Building the Kantorovich potential of five electrons on 10 sites of a square lattice

A finite lattice model has five electrons, at most one per site. The sites are A (0,0), B (1,0), C (0,1), D (1,1), E (2,1), F (0,2), G (1,2), H (2,2), J (0,3), K (1,3):

  A B
  C D E
  F G H
  J K

The softened Coulomb pair energy 300/√(r² + 9) is rounded to w = 95, 90, 83, 80, 73, 71, 69 at squared distances r² = 1, 2, 4, 5, 8, 9, 10. The mean occupations are ρ = A 0.95, B 0.75, C 0.75, D 0.6, E 0.4, F 0.4, G 0.35, H 0.3, J 0.25, K 0.25. A plan is a mixture of configurations (lists of occupied sites) with these means, and V is the least mean repulsion of any plan. No quantum state with these occupations has less.

The pair energies are
   B  C  D  E  F  G  H  J  K
A 95 95 90 80 83 80 73 71 69
B    90 95 90 80 83 80 69 71
C       95 83 95 90 80 83 80
D          95 90 95 90 80 83
E             80 90 95 73 80
F                95 83 95 90
G                   95 90 95
H                      80 90
J                         95

Given any potential u on the sites, call a configuration's repulsion minus its sum of u its net energy. If c is the lowest of the 252 net energies, averaging gives V ≥ c + Σ u_i ρ_i. Start from the Hartree potential Σ_{j≠i} w_ij ρ_j, rounded: u = A 347, B 371, C 382, D 403, E 393, F 401, G 412, H 390, J 376, K 381. The lowest is BEFGJ, with c = 845 − 371 − 393 − 401 − 412 − 376 = −1108, so V ≥ −1108 + 1904.25 = 796.25.

If every lowest configuration has at most k electrons in a set S, but ρ(S) > k, raising u on S by δ gains δ(ρ(S) − k), until a fuller configuration ties. Each step scans many sets for an S with a large gain. It lists the configurations that are lowest, then one that ties with them soonest and its present net energy. A site written twice counts double, and is raised by 2δ.
1. S = AC has ρ = 1.7 but gets none from BEFGJ. CEFHJ has 1 there, at 847 − 382 − 393 − 401 − 390 − 376 = −1095, so δ = 13. Now u = (360, 371, 395, 403, 393, 401, 412, 390, 376, 381), c = −1108, V ≥ 818.35.
2. S = AB has ρ = 1.7 but gets at most 1 from BEFGJ, CEFHJ. ABGHJ has 2 there, at 816 − 360 − 371 − 412 − 390 − 376 = −1093, so δ = 15. Now u = (375, 386, 395, 403, 393, 401, 412, 390, 376, 381), c = −1123, V ≥ 828.85.
3. S = ABCD has ρ = 3.05 but gets at most 2 from ABGHJ, BEFGJ. BCDHJ has 3 there, at 842 − 386 − 395 − 403 − 390 − 376 = −1108, so δ = 15. Now u = (390, 401, 410, 418, 393, 401, 412, 390, 376, 381), c = −1153, V ≥ 844.6.
4. S = ACDEF has ρ = 3.1 but gets at most 2 from ABGHJ, BCDHJ. ABEFK has 3 there, at 818 − 390 − 401 − 393 − 401 − 381 = −1148, so δ = 5. Now u = (395, 401, 415, 423, 398, 406, 412, 390, 376, 381), c = −1163, V ≥ 850.1.
5. S = ABCDEFGH has ρ = 4.5 but gets 4 from ABEFK, ADEFK, BCDHJ. ABFGH has 5 there, at 847 − 395 − 401 − 406 − 412 − 390 = −1157, so δ = 6. Now u = (401, 407, 421, 429, 404, 412, 418, 396, 376, 381), c = −1187, V ≥ 853.1.
6. S = ABCDG has ρ = 3.4 but gets at most 3 from ABEFK, ABFGH, ACEFH, ADEFK, BCDFH, BCDHJ. ABDGJ has 4 there, at 848 − 401 − 407 − 429 − 418 − 376 = −1183, so δ = 4. Now u = (405, 411, 425, 433, 404, 412, 422, 396, 376, 381), c = −1199, V ≥ 854.7.
7. S = ABCE has ρ = 2.85 but gets 2 from ABDGJ, ABFGH, BCDFH, BCDHJ. ABCGH has 3 there, at 861 − 405 − 411 − 425 − 422 − 396 = −1198, so δ = 1. Now u = (406, 412, 426, 433, 405, 412, 422, 396, 376, 381), c = −1201, V ≥ 855.55.
8. S = ABCFJK has ρ = 3.35 but gets 3 from ABCGH, ABDGJ, ABEFG, ABFGH, ACDEJ, ACDEK, BCDFH, BCDHJ, BCEFG. ABCHJ has 4 there, at 816 − 406 − 412 − 426 − 396 − 376 = −1200, so δ = 1. Now u = (407, 413, 427, 433, 405, 413, 422, 396, 377, 382), c = −1204, V ≥ 855.9.
9. S = ABCD has ρ = 3.05 but gets at most 3 from ABCGH, ABCHJ, ABDGJ, ABEFG, ABFGH, ACDEJ, ACDEK, BCDFH, BCDHJ, BCEFG. ABCDK has 4 there, at 863 − 407 − 413 − 427 − 433 − 382 = −1199, so δ = 5. Now u = (412, 418, 432, 438, 405, 413, 422, 396, 377, 382), c = −1219, V ≥ 856.15.
10. S = ABEF has ρ = 2.5 but gets at most 2 from ABCDK, ABCGH, ABCHJ, ABDGJ, ACDEJ, ACDEK, BCDFH, BCDHJ. ABDFH has 3 there, at 859 − 412 − 418 − 438 − 413 − 396 = −1218, so δ = 1. Now u = (413, 419, 432, 438, 406, 414, 422, 396, 377, 382), c = −1221, V ≥ 856.65.
11. S = BE has ρ = 1.15 but gets 1 from ABCDK, ABCGH, ABCHJ, ABDFH, ABDGJ, ACDEJ, ACDEK, BCDFH. ABCEK has 2 there, at 833 − 413 − 419 − 432 − 406 − 382 = −1219, so δ = 2. Now u = (413, 421, 432, 438, 408, 414, 422, 396, 377, 382), c = −1223, V ≥ 856.95.
12. S = ABCDEFG has ρ = 4.2 but gets at most 4 from ABCDK, ABCEK, ABCGH, ABCHJ, ABDFH, ABDGJ, ACDEJ, ACDEK, BCDEJ, BCDFH. ABDFG has 5 there, at 886 − 413 − 421 − 438 − 414 − 422 = −1222, so δ = 1. Now u = (414, 422, 433, 439, 409, 415, 423, 396, 377, 382), c = −1227, V ≥ 857.15.
13. S = ACF has ρ = 2.1 but gets at most 2 from ABCDK, ABCEK, ABCGH, ABDFG, ABDFH, ABDGJ, ABEFG, ACDEJ, ACDEK, BCDEJ, BCDFH. ABCFH has 3 there, at 854 − 414 − 422 − 433 − 415 − 396 = −1226, so δ = 1. Now u = (415, 422, 434, 439, 409, 416, 423, 396, 377, 382), c = −1229, V ≥ 857.25.
14. S = FGHJJKK has ρ = 2.05 but gets 2 from ABCDK, ABCEK, ABCFH, ABCGH, ABDFG, ABDFH, ABEFG, ACDEJ, ACDEK, BCDFH. ABCGK has 3 there, at 848 − 415 − 422 − 434 − 423 − 382 = −1228, so δ = 1. Now u = (415, 422, 434, 439, 409, 417, 424, 397, 379, 384), c = −1231, V ≥ 857.3.

The lowest configurations can now be mixed into ρ, and such a plan attains the bound:
probability | configuration | repulsion | sum of u
0.2 | ABCDK | 95 + 95 + 90 + 69 + 90 + 95 + 71 + 95 + 80 + 83 = 863 | 2094
0.2 | ACDEJ | 95 + 90 + 80 + 71 + 95 + 83 + 83 + 95 + 80 + 73 = 845 | 2076
0.15 | ABEFG | 95 + 80 + 83 + 80 + 90 + 80 + 83 + 80 + 90 + 95 = 856 | 2087
0.1 | ABCFH | 95 + 95 + 83 + 73 + 90 + 80 + 80 + 95 + 80 + 83 = 854 | 2085
0.1 | ABCGH | 95 + 95 + 80 + 73 + 90 + 83 + 80 + 90 + 80 + 95 = 861 | 2092
0.1 | ABDFG | 95 + 90 + 83 + 80 + 95 + 80 + 83 + 90 + 95 + 95 = 886 | 2117
0.05 | ABCHJ | 95 + 95 + 73 + 71 + 90 + 80 + 69 + 80 + 83 + 80 = 816 | 2047
0.05 | ACDEK | 95 + 90 + 80 + 69 + 95 + 83 + 80 + 95 + 83 + 80 = 850 | 2081
0.05 | BCDFH | 90 + 95 + 80 + 80 + 95 + 95 + 80 + 90 + 90 + 83 = 878 | 2109
Hence V = 0.2·863 + 0.2·845 + 0.15·856 + 0.1·854 + 0.1·861 + 0.1·886 + 0.05·816 + 0.05·850 + 0.05·878 = 857.3, which is 94.43 below the mean field, Σ_{i<j} w_ij ρ_i ρ_j = 951.73. Relative to that 94.43, the gap was 65% initially, 13% after step 3, 1.9% after step 7, 0.37% after step 11 and 0.053% after step 13.

Other starting points would have given:
trial potential | u, rounded | lowest | V ≥ | gap
zero | 0, 0, 0, 0, 0, 0, 0, 0, 0, 0 | ABEJK, ABHJK | 793 | 68%
the Fermi–Amaldi potential, 4/5 of Σ_{j≠i} w_ij ρ_j | 277, 297, 306, 322, 314, 320, 329, 312, 301, 304 | BEFHJ | 803.2 | 57%
the potential of ρ less the one unit of charge nearest the site (its own first) | 342, 347, 358, 365, 336, 344, 350, 324, 305, 310 | ABDFH, ABEFG | 855.1 | 2.3%